From DQ towards DQG, one inequality at a time: hydroxyallene (H₂CCCHOH) with its C2–C3–O–H4 dihedral at 30°, (6e, 6o)

The model geometry is Cs, with these bond lengths in Å: C1–C2 1.30; C2–C3 1.30; C3–O 1.37; C1–H1, C1–H2 1.08; C3–H3 1.08; O–H4 0.96. Angles: C1–C2–C3 180°, O–C3–C2 126°, H3–C3–C2 122°, H4–O–C3 110°, H1–C1–C2 122°. Dihedrals: O–C3–C1–H1 90°, H4–O–C3–C2 0°, H3–C3–C1–H1 −90°. From there the two halves turn rigidly about C3–O, until the dihedral C2–C3–O–H4 is 30°. H is the Coulomb Hamiltonian of 6 electrons in the 6 natural orbitals of a singlet CASSCF/6-31G solution, with 12 inner orbitals kept full. This finite model is defined by its integrals in double precision, and its lower bounds say nothing about the continuum.

Orbitals (main atomic weights):
1: σ(C3–O); O 2p 60%, C3 2p 27%
2: π(C2–C3); C2 2p 49%, C3 2p 48%
3: π(C1–C2); C1 2p 51%, C2 2p 46%
4: π*(C1–C2); C1 2p 48%, C2 2p 46%
5: π*(C2–C3); C3 2p 48%, C2 2p 46%
6: σ*(C3–O); C3 2p 38%, O 2p 26%, C3 2s 19%

The determinant Φ with occupations |222000⟩ lies at −190.6314 hartree. E is H's lowest singlet eigenvalue, in millihartree (mEh) from there, and −E will be called the correlation energy. Starting from the DQ lower bound, how much does each short violated inequality of type G buy?

Energy bounds are rounded outwards (lower ones down, upper ones up). The gaps and percentages that follow come from the printed numbers.

⟨H⟩ is linear in the one- and two-electron density matrices (the moments), so its minimum under conditions that every state obeys is a lower bound, here certified in interval arithmetic. The minimizing moments are called the optimum. With annihilators a, occupations n = a†a and their total N, ⟨B†B⟩ ≥ 0 for any linear combination B of monomials aa (D), a†a† (Q) or a†a (G). The moments are spin-invariant, and obey the sum rules ⟨X(N − 6)⟩ = ⟨XS_z⟩ = 0 for X = 1 or a†a.

Full CI (175 singlet functions) gives a state Ψ with the leading weights |222000⟩ 0.910, |220200⟩ 0.039, |202020⟩ 0.035, |022002⟩ 0.0078, |211110⟩ 0.0017, |200220⟩ 0.0015 and occupations 1.978, 1.922, 1.914, 0.087, 0.078, 0.021. Ψ proves E ≤ −81.92 and is numerically exact, so a lower bound's gap to that is its own slack. DQ gives E ≥ −263.8, a gap of 222% of the correlation energy, and DQG gives E ≥ −87.79 (7.2%, in 0.2 s). Each step below finds a few monomials that expose a violation in the last optimum, imposes the condition on all their combinations (a small block of its matrix), and minimizes again. Progress is given as a share of the way from DQ to DQG. Moments are uncertified, and those of the DQ optimum include the occupations 1.264, 1.529, 1.213, 0.829, 0.470, 0.694.

Step 1. The optimum violates G on orbitals 1 [σ(C3–O)], 3 [π(C1–C2)], 4 [π*(C1–C2)] and 6 [σ*(C3–O)]. Take B₁ = a†₃↑a₁↓ and B₂ = a†₄↑a₆↓.
rounded mean of | Ψ | DQ
B₁†B₁ = n₁↓(1−n₃↑) = n₁↓ − n₁↓n₃↑ | 0.042 | 0.079
B₂†B₂ = (1−n₄↑)n₆↓ = n₆↓ − n₄↑n₆↓ | 0.009 | 0.045
B₁†B₂ = a†₁↓a₃↑a†₄↑a₆↓ = a†₁↓a†₄↑a₆↓a₃↑ | −0.003 | 0.230
In the last column the cross term's size exceeds the Cauchy–Schwarz limit √(0.079×0.045) = 0.060. For B = B₁ − B₂, ⟨B†B⟩ = 0.079 + 0.045 − 2×0.230 = −0.336, against 0.057 in Ψ. Then E ≥ −258.3, up by 5.5, and 3.1% of the way.

Step 2. The optimum violates G on orbitals 1 [σ(C3–O)], 3 [π(C1–C2)] and 6 [σ*(C3–O)]. Take B₁ = a†₃↑a₆↓ and B₂ = a†₃↑a₁↓.
rounded mean of | Ψ | after step 1
B₁†B₁ = (1−n₃↑)n₆↓ = n₆↓ − n₃↑n₆↓ | 0.001 | 0.089
B₂†B₂ = n₁↓(1−n₃↑) = n₁↓ − n₁↓n₃↑ | 0.042 | 0.019
B₁†B₂ = (1 − n₃↑)a†₆↓a₁↓ | 0.000 | −0.195
In the last column the cross term's size exceeds the Cauchy–Schwarz limit √(0.089×0.019) = 0.041. For B = B₁ + B₂, ⟨B†B⟩ = 0.089 + 0.019 − 2×0.195 = −0.282, against 0.043 in Ψ. Then E ≥ −254.2, up by 4.1, and 5.5% of the way.

Step 3. The optimum violates G on orbitals 1 [σ(C3–O)], 3 [π(C1–C2)] and 4 [π*(C1–C2)]. Take B₁ = a†₁↑a₃↓ and B₂ = a†₁↑a₄↓.
rounded mean of | Ψ | after step 2
B₁†B₁ = (1−n₁↑)n₃↓ = n₃↓ − n₁↑n₃↓ | 0.010 | 0.086
B₂†B₂ = (1−n₁↑)n₄↓ = n₄↓ − n₁↑n₄↓ | 0.001 | 0.028
B₁†B₂ = (1 − n₁↑)a†₃↓a₄↓ | 0.000 | −0.150
In the last column the cross term's size exceeds the Cauchy–Schwarz limit √(0.086×0.028) = 0.049. For B = B₁ + B₂, ⟨B†B⟩ = 0.086 + 0.028 − 2×0.150 = −0.186, against 0.011 in Ψ. Then E ≥ −252.6, up by 1.6, and 6.4% of the way.

Step 4. The optimum violates G on orbitals 1 [σ(C3–O)], 2 [π(C2–C3)], 3 [π(C1–C2)] and 5 [π*(C2–C3)]. Take B₁ = n₁↑, B₂ = n₃↓ and B₃ = a†₂↓a₅↓.
rounded mean of | Ψ | after step 3
B₁†B₁ = n₁↑ | 0.989 | 0.645
B₂†B₂ = n₃↓ | 0.957 | 0.615
B₃†B₃ = (1−n₂↓)n₅↓ = n₅↓ − n₂↓n₅↓ | 0.038 | 0.227
B₁†B₂ = n₁↑n₃↓ | 0.947 | 0.547
B₁†B₃ = n₁↑a†₂↓a₅↓ | 0.000 | 0.205
B₂†B₃ = n₃↓a†₂↓a₅↓ | 0.000 | −0.184
For B = B₁ − B₂ − B₃, the last column gives ⟨B†B⟩ = 0.645 + 0.615 + 0.227 − 2×0.547 − 2×0.205 − 2×0.184 = −0.385, against 0.090 in Ψ. Then E ≥ −231.5, up by 21.1, and 18% of the way.

Step 5. The optimum violates G on orbitals 1 [σ(C3–O)], 2 [π(C2–C3)] and 5 [π*(C2–C3)]. Take B₁ = a†₁↑a₅↓ and B₂ = a†₁↑a₂↓.
rounded mean of | Ψ | after step 4
B₁†B₁ = (1−n₁↑)n₅↓ = n₅↓ − n₁↑n₅↓ | 0.001 | 0.119
B₂†B₂ = (1−n₁↑)n₂↓ = n₂↓ − n₁↑n₂↓ | 0.010 | 0.093
B₁†B₂ = (1 − n₁↑)a†₅↓a₂↓ | 0.000 | −0.177
In the last column the cross term's size exceeds the Cauchy–Schwarz limit √(0.119×0.093) = 0.105. For B = B₁ + B₂, ⟨B†B⟩ = 0.119 + 0.093 − 2×0.177 = −0.142, against 0.011 in Ψ. Then E ≥ −228.8, up by 2.7, and 20% of the way.

Step 6. The optimum violates G on orbitals 2 [π(C2–C3)], 5 [π*(C2–C3)] and 6 [σ*(C3–O)]. Take B₁ = a†₂↑a₆↓ and B₂ = a†₅↑a₆↓.
rounded mean of | Ψ | after step 5
B₁†B₁ = (1−n₂↑)n₆↓ = n₆↓ − n₂↑n₆↓ | 0.001 | 0.108
B₂†B₂ = (1−n₅↑)n₆↓ = n₆↓ − n₅↑n₆↓ | 0.009 | 0.066
B₁†B₂ = −n₆↓a†₅↑a₂↑ | 0.000 | −0.132
In the last column the cross term's size exceeds the Cauchy–Schwarz limit √(0.108×0.066) = 0.084. For B = B₁ + B₂, ⟨B†B⟩ = 0.108 + 0.066 − 2×0.132 = −0.090, against 0.010 in Ψ. Then E ≥ −227.4, up by 1.4, and 21% of the way.

Step 7. The optimum violates G on orbitals 2 [π(C2–C3)], 4 [π*(C1–C2)] and 5 [π*(C2–C3)]. Take B₁ = a†₅↓a₂↓, B₂ = n₄↑ and B₃ = a†₂↑a₅↑.
rounded mean of | Ψ | after step 6
B₁†B₁ = n₂↓(1−n₅↓) = n₂↓ − n₂↓n₅↓ | 0.960 | 0.851
B₂†B₂ = n₄↑ | 0.043 | 0.275
B₃†B₃ = (1−n₂↑)n₅↑ = n₅↑ − n₂↑n₅↑ | 0.038 | 0.148
B₁†B₂ = n₄↑a†₂↓a₅↓ | 0.000 | −0.099
B₁†B₃ = a†₂↓a₅↓a†₂↑a₅↑ = a†₂↑a†₂↓a₅↓a₅↑ | −0.188 | −0.354
B₂†B₃ = n₄↑a†₂↑a₅↑ | 0.000 | −0.135
For B = B₁ + B₂ + 2B₃, the last column gives ⟨B†B⟩ = 0.851 + 0.275 + 4×0.148 − 2×0.099 − 4×0.354 − 4×0.135 = −0.436, against 0.403 in Ψ. Then E ≥ −216.6, up by 10.8, and 27% of the way.

Step 8. The optimum violates G on orbitals 2 [π(C2–C3)], 3 [π(C1–C2)] and 5 [π*(C2–C3)]. Take B₁ = a†₃↑a₂↓ and B₂ = a†₃↑a₅↓.
rounded mean of | Ψ | after step 7
B₁†B₁ = n₂↓(1−n₃↑) = n₂↓ − n₂↓n₃↑ | 0.040 | 0.119
B₂†B₂ = (1−n₃↑)n₅↓ = n₅↓ − n₃↑n₅↓ | 0.002 | 0.070
B₁†B₂ = (1 − n₃↑)a†₂↓a₅↓ | 0.000 | 0.126
In the last column the cross term's size exceeds the Cauchy–Schwarz limit √(0.119×0.070) = 0.091. For B = B₁ − B₂, ⟨B†B⟩ = 0.119 + 0.070 − 2×0.126 = −0.063, against 0.042 in Ψ. Then E ≥ −215.6, up by 1.0, and 27% of the way.

Step 9. The optimum violates G on orbitals 1 [σ(C3–O)], 3 [π(C1–C2)], 4 [π*(C1–C2)] and 6 [σ*(C3–O)]. Take B₁ = a†₄↑a₃↑, B₂ = a†₃↓a₄↓ and B₃ = a†₁↑a₆↑.
rounded mean of | Ψ | after step 8
B₁†B₁ = n₃↑(1−n₄↑) = n₃↑ − n₃↑n₄↑ | 0.956 | 0.743
B₂†B₂ = (1−n₃↓)n₄↓ = n₄↓ − n₃↓n₄↓ | 0.042 | 0.236
B₃†B₃ = (1−n₁↑)n₆↑ = n₆↑ − n₁↑n₆↑ | 0.010 | 0.175
B₁†B₂ = a†₃↑a₄↑a†₃↓a₄↓ = a†₃↑a†₃↓a₄↓a₄↑ | −0.198 | −0.213
B₁†B₃ = a†₃↑a₄↑a†₁↑a₆↑ = −a†₁↑a†₃↑a₆↑a₄↑ | −0.009 | −0.295
B₂†B₃ = a†₄↓a₃↓a†₁↑a₆↑ = −a†₁↑a†₄↓a₆↑a₃↓ | 0.003 | −0.093
For B = B₁ + B₂ + 2B₃, the last column gives ⟨B†B⟩ = 0.743 + 0.236 + 4×0.175 − 2×0.213 − 4×0.295 − 4×0.093 = −0.299, against 0.618 in Ψ. Then E ≥ −214.6, up by 1.0, and 28% of the way.

Step 10. The optimum violates G on orbitals 2 [π(C2–C3)], 3 [π(C1–C2)], 4 [π*(C1–C2)] and 5 [π*(C2–C3)]. Take B₁ = a†₃↑a₂↓, B₂ = a†₃↑a₅↓ and B₃ = a†₄↑a₅↓.
rounded mean of | Ψ | after step 9
B₁†B₁ = n₂↓(1−n₃↑) = n₂↓ − n₂↓n₃↑ | 0.040 | 0.137
B₂†B₂ = (1−n₃↑)n₅↓ = n₅↓ − n₃↑n₅↓ | 0.002 | 0.098
B₃†B₃ = (1−n₄↑)n₅↓ = n₅↓ − n₄↑n₅↓ | 0.036 | 0.004
B₁†B₂ = (1 − n₃↑)a†₂↓a₅↓ | 0.000 | 0.116
B₁†B₃ = a†₂↓a₃↑a†₄↑a₅↓ = a†₂↓a†₄↑a₅↓a₃↑ | 0.002 | −0.033
B₂†B₃ = −n₅↓a†₄↑a₃↑ | 0.000 | 0.041
For B = B₁ − B₂ + B₃, the last column gives ⟨B†B⟩ = 0.137 + 0.098 + 0.004 − 2×0.116 − 2×0.033 − 2×0.041 = −0.141, against 0.082 in Ψ. Then E ≥ −212.7, up by 1.9, and 29% of the way.

Some later steps, taken in the same way:
step | type | the block's lowest eigenvalue | E ≥ | of the way | gap over −E
15 | G | −0.045 | −206.6 | 32% | 152%
20 | G | −0.011 | −203.2 | 34% | 148%
30 | G | −0.0093 | −199.5 | 37% | 144%
40 | G | −0.0054 | −198.1 | 37% | 142%

At step 10, withdrawing the block of step 1, 2, 3, 4, 5, 6, 7, 8, 9 or 10 would cost 0.7, 1.4, 4.0, 20.8, 6.0, 6.2, 14.3, under 0.1, 1.9 or 1.9 mEh. After step 40, the whole matrix still has an eigenvalue of −0.67 in G.